Ground-state bootstrap of a Fermi–Pasta–Ulam–Tsingou chain with fixed ends

On the whole of ℝ², with ħ = 1, H = ½(p_x² + p_y²) + V and
  V = 0.1[x³ + (y − x)³ − y³] + 0.5[x⁴ + (y − x)⁴ + y⁴] + 0.25(x² + y²).
Bound the ground energy E₀ on both sides.

Bounds, including derived ones, are rounded outwards (lower ones down, upper ones up). Widths and growth factors come from the printed numbers, and keep two significant digits.

Expanded, V = x⁴ − 2x³y + 3x²y² − 2xy³ + y⁴ + 0.3x²y − 0.3xy² + 0.25x² + 0.25y². The ground state is invariant under (x, y) → (−y, −x). The partial derivatives of V are
  V_x = 4x³ − 6x²y + 6xy² − 2y³ + 0.6xy − 0.3y² + 0.5x
  V_y = −2x³ + 6x²y − 6xy² + 4y³ + 0.3x² − 0.6xy + 0.5y
Stationarity, ⟨[H, O]⟩ = 0, gives
  O = xp_x: ⟨p_x²⟩ = 4⟨x⁴⟩ − 6⟨x³y⟩ + 6⟨x²y²⟩ − 2⟨xy³⟩ + 0.6⟨x²y⟩ − 0.3⟨xy²⟩ + 0.5⟨x²⟩
  O = p_x: 4⟨x³⟩ − 6⟨x²y⟩ + 6⟨xy²⟩ − 2⟨y³⟩ + 0.6⟨xy⟩ − 0.3⟨y²⟩ + 0.5⟨x⟩ = 0
So E₀ = ⟨ε⟩, with ε = 3x⁴ − 6x³y + 9x²y² − 6xy³ + 3y⁴ + 0.75x²y − 0.75xy² + 0.5x² + 0.5y².

Every state has ⟨O†O⟩ ≥ 0, and the ground state also has ⟨O†[H, O]⟩ ≥ 0, as O cannot lower its energy. For O = ∂_x + W, with a polynomial W, these are ⟨P⟩ ≥ 0 and ⟨N⟩ ≥ 0, where
  P = xV_x + W² − W_x, N = ½V_xx − 2WV_x + 0.5|∇W|², and likewise in the other variables.

From below:
  O = ∂_x + 1.6x − 0.3y + 0.1xy: P₁ = 4x⁴ − 6x³y + 6.01x²y² − 2xy³ + 0.92x²y − 0.36xy² + 3.06x² − 0.96xy + 0.09y² − 0.1y − 1.6
  O = ∂_y − 0.3x + 1.6y − 0.1xy: P₂ = −2x³y + 6.01x²y² − 6xy³ + 4y⁴ + 0.36x²y − 0.92xy² + 0.09x² − 0.96xy + 3.06y² + 0.1x − 1.6
  ε − 0.5P₁ − 0.5P₂ = x⁴ − 2x³y + 2.99x²y² − 2xy³ + y⁴ + 0.11x²y − 0.11xy² − 1.075x² + 0.96xy − 1.075y² − 0.05x + 0.05y + 1.6
This equals 1.23 + vᵀGv, where the positive pivots of G's Gaussian elimination show that it is a sum of squares:
  v = (y², xy, x², y, x, 1), G = [1, −1, 0.925, 0, −0.004, −0.563; −1, 1.14, −1, −0.051, 0.051, 0.53; 0.925, −1, 1, 0.004, 0, −0.563; 0, −0.051, 0.004, 0.051, −0.05, 0.025; −0.004, 0.051, 0, −0.05, 0.051, −0.025; −0.563, 0.53, −0.563, 0.025, −0.025, 0.37], pivots ≈ 1.0, 0.14, 0.10, 0.027, 0.0016, 0.011
Hence E₀ ≥ 1.23.

From above:
  O = ∂_x + 2.6x − 0.25y − 0.04x² + 0.04xy + 0.08y²: N₃ = 0.32x⁵ − 0.8x⁴y + 0.32x³y² + 0.32x²y³ − 0.8xy⁴ + 0.32y⁵ − 20.8x⁴ + 33.248x³y − 34.272x²y² + 13.328xy³ − 0.952y⁴ + 0.04x³ − 3.16x²y + 1.78xy² − 0.15y³ + 3.404x² − 5.7468xy + 3.0136y² − 0.218x + 0.364y + 3.66125
  O = ∂_y − 0.25x + 2.6y − 0.08x² − 0.04xy + 0.04y²: N₄ = −0.32x⁵ + 0.8x⁴y − 0.32x³y² − 0.32x²y³ + 0.8xy⁴ − 0.32y⁵ − 0.952x⁴ + 13.328x³y − 34.272x²y² + 33.248xy³ − 20.8y⁴ + 0.15x³ − 1.78x²y + 3.16xy² − 0.04y³ + 3.0136x² − 5.7468xy + 3.404y² − 0.364x + 0.218y + 3.66125
  −ε − 0.2N₃ − 0.2N₄ = 1.3504x⁴ − 3.3152x³y + 4.7088x²y² − 3.3152xy³ + 1.3504y⁴ − 0.038x³ + 0.238x²y − 0.238xy² + 0.038y³ − 1.78352x² + 2.29872xy − 1.78352y² + 0.1164x − 0.1164y − 1.4645
This equals −2.15 + vᵀGv:
  v = (y², xy, x², y, x, 1), G = [1.3504, −1.6576, 1.27, 0.019, −0.0763, −0.921; −1.6576, 2.1688, −1.6576, −0.0427, 0.043, 1.16; 1.27, −1.6576, 1.3504, 0.076, −0.019, −0.921; 0.019, −0.0427, 0.076, 0.05848, −0.01064, −0.0582; −0.0763, 0.043, −0.019, −0.01064, 0.05848, 0.0582; −0.921, 1.16, −0.921, −0.0582, 0.0582, 0.6855], pivots ≈ 1.4, 0.13, 0.083, 0.032, 0.013, 0.018
Hence E₀ ≤ 2.15.

Give weight 1 to x and y and weight 2 to each momentum. Both conditions, for all O up to a total weight, and stationarity, for products of two such O, form a semidefinite program in the moments. Its least and greatest ⟨H⟩ bound E₀, and its duals are checked exactly. The width between the bounds is relative to the zero-point energy, E₀ − min V ≈ 1.57.

constraints | free moments | lower | upper | width | seconds
⟨V⟩ with position moments only | 8 | −0.0001 | none | — | 0.02
weight 2, without ⟨O†[H, O]⟩ ≥ 0 | 7 | 1.30 | none | — | 0.02
weight 2 (8 operators) | 9 | 1.30 | 1.99 | 0.44 | 0.04
weight 3 (16 operators) | 19 | 1.5639 | 1.593 | 0.019 | 0.08
weight 4 (30 operators) | 29 | 1.5660403 | 1.56627 | 1.5×10⁻⁴ | 0.2
weight 5 (50 operators) | 47 | 1.56604815 | 1.56604837 | 1.4×10⁻⁷ | 0.7

Trial states give E₀ ≤ 1.666 (Hartree product) and E₀ ≤ 1.56604817 (44 oscillator states a variable). The bootstrap's upper bound passes the first at weight 3.

With constraints left out at weight 4, each bound's distance from the opposite end of the best interval, [1.56604815, 1.56604817], grows by the factor in brackets:

restriction | lower | upper
momenta appear in no product | 1.5591 (×880) | 1.98 (×1900)
no product of two momenta | 1.565974 (×9.4) | 1.56634 (×1.3)
no O above weight 2 mixes variables | 1.553 (×1700) | 1.598 (×140)
⟨O†[H, O]⟩ ≥ 0 only to weight 3, stationarity kept | 1.5640 (×260) | 1.593 (×120)
⟨O†O⟩ only to weight 3 | 1.5648 (×160) | 1.5728 (×30)

The same constraints bound other means. The further columns are uncertified.

mean of | certified at weight 4 | a loose optimum at weight 2, without ⟨O†[H, O]⟩ ≥ 0 | Hartree product state
x | [0.00512, 0.00524] | 0.0065 | 0.010
x² | [0.27494, 0.27509] | 0.32 | 0.24
xy | [0.07566, 0.07576] | 0.069 | −0.00010
x⁴ | [0.21245, 0.21252] | 0.17 | 0.16
p_x² | [0.99840, 0.99857] | 0.82 | 1.07

O = x + y − 0.02x² + 0.02y² − 0.04x³ − 0.03x²y − 0.03xy² − 0.04y³ has zero mean, ⟨O[H, O]⟩ ≤ 0.9137 and ⟨O²⟩ ≥ 0.6427, so E₁ − E₀ ≤ 1.422 (diagonalization gives 1.421). The variance of x is at least 0.274, so the dipole sum rule makes its polarizability at least 4 × 0.274² ≥ 0.300. The harmonic approximation min V + ½Σω, with min V ≈ 0 and ω ≈ 0.71, 0.71, gives 0.71, which is provably too low.